Entropy of multiple bonds with restricted valence on the square lattice

Each edge of the infinite square lattice has a bond order from 0 to 3, and the four orders at a vertex must sum to 2 or 3. All such assignments have weight 1. Bound κ = lim Z^(1/N), where Z sums these weights on a rectangle of N vertices, with the outgoing edges free. The entropy per vertex is ln κ.

Bounds are rounded outwards (lower ones down, upper ones up). Gaps and percentages come from the printed numbers.

Let λₙ and μₙ be the growth factors of Z per row on an open strip and on a cylinder, with rows of n vertices. Building Z column by column instead uses a matrix S that is symmetric, because the weights are mirror symmetric. Rayleigh's principle for S, with half of a strip as trial vector, gives κ^(n−m) ≥ λₙ/λₘ for even m < n, and tr Sⁿ gives κⁿ ≤ μₙ for even n (Calkin–Wilf).

Each growth factor is the top eigenvalue of a transfer matrix T, in which a row stands for the n edges that lead to the next. Rows equivalent under spatial symmetry form one class. Entry (i, j) sums the weights of all rows of class j that can follow one of class i. Rows that are forbidden, or that nothing can follow, are left out.

With no vertices a row is one free edge, so λ₀ = 4.
Strip of 1, on 0, 1, 2, 3: T = [7 5 3 1; 5 3 1 0; 3 1 0 0; 1 0 0 0] has the characteristic factor x⁴ − 10x³ − 15x² + 7x + 1, so λ₁ ≈ 11.275.
Strip of 2, on 00, 01, 02, 03, 11, 12, 13, 22, 23, 33: T = [13 20 12 4 9 12 4 5 4 1; 10 15 8 2 6 7 2 2 1 0; 6 8 5 2 2 2 1 0 0 0; 2 2 2 1 0 0 0 0 0 0; 9 12 4 0 5 4 0 1 0 0; 6 7 2 0 2 1 0 0 0 0; 2 2 1 0 0 0 0 0 0 0; 5 4 0 0 1 0 0 0 0 0; 2 1 0 0 0 0 0 0 0 0; 1 0 0 0 0 0 0 0 0 0] maps (170, 120, 62, 17, 93, 53, 15, 34, 11, 4) to (7173, 5068, 2631, 721, 3929, 2223, 642, 1423, 460, 170), so 460/11 ≤ λ₂ ≤ 642/15. Numerically, λ₂ ≈ 42.218.
Cylinder of 2, joined both ways round, on 00, 01, 02, 03, 11, 12, 13, 22, 23, 33: T = [7 6 0 0 5 4 0 3 2 1; 3 5 2 0 2 3 1 1 1 0; 0 2 3 1 0 1 1 0 0 0; 0 0 1 1 0 0 0 0 0 0; 5 4 0 0 3 2 0 1 0 0; 2 3 1 0 1 1 0 0 0 0; 0 1 1 0 0 0 0 0 0 0; 3 2 0 0 1 0 0 0 0 0; 1 1 0 0 0 0 0 0 0 0; 1 0 0 0 0 0 0 0 0 0] maps (268, 145, 30, 2, 169, 79, 11, 80, 26, 17) to (4216, 2281, 472, 32, 2665, 1249, 175, 1263, 413, 268), so 2281/145 ≤ μ₂ ≤ 32/2. Numerically, μ₂ ≈ 15.748.

Each eigenvalue lies between a Rayleigh quotient and the largest ratio (Tv)ᵢ/vᵢ of a positive vector (Collatz–Wielandt), and what follows uses those enclosures unrounded, or the exact values. The table takes the best m, and gives the least gap so far in ln κ over the entropy, Δ ≈ 1.30 per vertex. The time at n = 5 includes finding μ₅.
n | m | κ ≥ | κ ≤ | gap/Δ | time
1 | 0 | 2.8186 | – | – | <0.01 s
2 | 0 | 3.2487 | 3.9684 | 15% | <0.01 s
3 | 2 | 3.6465 | – | 6.5% | <0.01 s
4 | 2 | 3.6654 | 3.7059 | 0.85% | <0.01 s
5 | 4 | 3.6808 | – | 0.52% | 0.01 s
6 | 4 | 3.6817 | 3.6865 | 0.10% | 0.04 s
7 | 6 | 3.6826 | – | 0.081% | 0.04 s
8 | 6 | 3.68268 | 3.68354 | 0.018% | 1 s
9 | 8 | 3.68274 | – | 0.017% | 2 s

Parity matters here: λ₂/λ₁ = 3.745 exceeds κ and μ₃^(1/3) = 3.627 is below κ.

Altogether 3.68274 ≤ κ ≤ 3.68354, so 1.30365 ≤ ln κ ≤ 1.30388. Averaging each vertex weight independently, like Pauling, gives κ ≈ 16 × 30/256 = 1.8750, whose logarithm lies 52% of Δ below the lower bound.